The one-dimensional soft-Coulomb model of [H–He–H]²⁺

Two electrons on a continuous line repel by w(r) = 1/√(r² + 1), in atomic units. Fixed nuclei of charges 1, 2 and 1 at x = −3, 1 and 3 attract each with v(x) = −1/√((x + 3)² + 1) − 2/√((x − 1)² + 1) − 1/√((x − 3)² + 1). E is the lowest singlet, and E′ the lowest triplet. Nuclear repulsion is not included.

Bounds, including those on v, orbital energies and Onsager's cost, are rounded outwards (lower ones down, upper ones up). Gaps and the percentage recovered come from the printed numbers.

Cutting the line at ±10 with Neumann conditions can only lower E, and v ≥ −0.439 outside. With one or two electrons out there, their repulsion dropped and the rest bounded as below, the energy is at least −2.241 − 0.439 = −2.680 or −2 × 0.439 = −0.878. So a lower bound for |x| < 10 holds on the whole line, up to −2.680.

At the nuclei, v(−3) = −1 − 2/√17 − 1/√37 = −1.649, v(1) = −1/√17 − 2 − 1/√5 = −2.690 and v(3) = −1/√37 − 2/√5 − 1 = −2.059. Inside the cuts, orbitals 1 to 6 have energies of at least −2.241, −1.634, −1.368, −1.071, −0.787, −0.606. Dropping w gives E ≥ −2 × 2.241 = −4.482.

Onsager: w is positive definite, so the two electrons with countercharges 0.2, 1.2 and 0.5 at −3, 1 and 3 have energy ≥ 0, self-terms included. In place of their repulsion, v becomes −0.8/√((x + 3)² + 1) − 0.8/√((x − 1)² + 1) − 0.5/√((x − 3)² + 1), at a cost of ½(2 + 0.2² + 1.2² + 0.5²)w(0) + 0.6w(2) + 0.24w(4) + 0.1w(6) ≤ 2.208. The new levels inside the cuts give E ≥ −2 × 0.988 − 2.208 = −4.184, recovering 43% of w's effect (about 0.701).

A preliminary trial state gives E ≤ −3.78. Bazley's inequality w ≥ P[P(w + c)⁻¹P]⁻¹P − c holds for any projection P and shift c > 0. If P keeps the orbital products with energy under the cutoff −3.78 + c, all others stay at or above −3.78, and a finite matrix gives the bound. For the orbitals (1,1) alone, ⟨w⟩ ≈ 0.738 would become 1/1.2044 − 0.15 ≈ 0.680 at c = 0.15. The cutoff −3.63 keeps (1,1) and (1,2), where 1/(w + 0.15) ≈ [[1.204, −0.021], [−0.021, 1.374]]. From unrounded entries and orbital energies, H becomes [[−3.800, 0.013], [0.013, −3.295]], which gives −3.801. The best trial state's main configurations in the first eight orbitals have these uncertified weights.
orbitals | energy | in that matrix's lowest state | in the best trial state
(1,1) | −2 × 2.241 = −4.482 | 0.9994 | 0.9561
(1,3) | −2.241 − 1.368 = −3.609 | left out | 0.0218
(2,2) | −2 × 1.634 = −3.268 | left out | 0.0121
(1,4) | −2.241 − 1.071 = −3.312 | left out | 0.0071
(2,3) | −1.634 − 1.368 = −3.002 | left out | 0.0004
(1,6) | −2.241 − 0.606 = −2.847 | left out | 0.0004
(2,4) | −1.634 − 1.071 = −2.705 | left out | 0.0004
all others | – | 0.0006 | 0.0017

Rayleigh–Ritz with walls at ±10 gives upper bounds, and gaps are relative to w's effect, 0.701.
c | cutoff | Neumann states | lower | upper | gap | time
0.15 | −3.63 | 2 | −3.801 | −3.743 | 8.3% | 20 ms
0.7 | −3.08 | 5 | −3.7840 | −3.7764 | 1.1% | 20 ms
1.5 | −2.28 | 16 | −3.7817 | −3.7793 | 0.34% | 20 ms
3 | −0.78 | 58 | −3.78102 | −3.78058 | 0.063% | 30 ms
10 | 6.22 | 296 | −3.7808997 | −3.7808925 | 0.0010% | 90 ms
Neumann cuts at ±4 give −3.825 inside and −3.733 outside, and walls there give −3.743. Neumann cuts at ±6 give −3.782 inside and −3.060 outside, and walls there give −3.780. Altogether −3.7808997 ≤ E ≤ −3.7808925.

The same method encloses the other state.
state | bound without w (inside the cuts) | main orbitals and weight | lower | upper | minus E
lowest triplet | −3.875 | (1,2), 89% | −3.4549372 | −3.4549334 | [0.3259553, 0.3259663]

Moving the three nuclei gives:
spacings | nuclear repulsion | that plus E | E′ − E
3, 1 | 2w(1) + 2w(3) + w(4) = 2.2892 | [−2.04173, −2.04172] | [0.44224, 0.44226]
3.5, 1.5 | 2w(1.5) + 2w(3.5) + w(5) = 1.8550 | [−2.18723, −2.18722] | [0.38003, 0.38005]
4, 2 | 2w(2) + 2w(4) + w(6) = 1.54389743 | [−2.2370023, −2.2369950] | [0.3259553, 0.3259663]
4.5, 2.5 | 2w(2.5) + 2w(4.5) + w(7) = 1.3181 | [−2.24039, −2.24038] | [0.27754, 0.27757]
5.5, 3.5 | 2w(3.5) + 2w(5.5) + w(9) = 1.0176 | [−2.21105, −2.21103] | [0.20151, 0.20153]
So along this path the total has a local minimum between (4, 2) and (5.5, 3.5).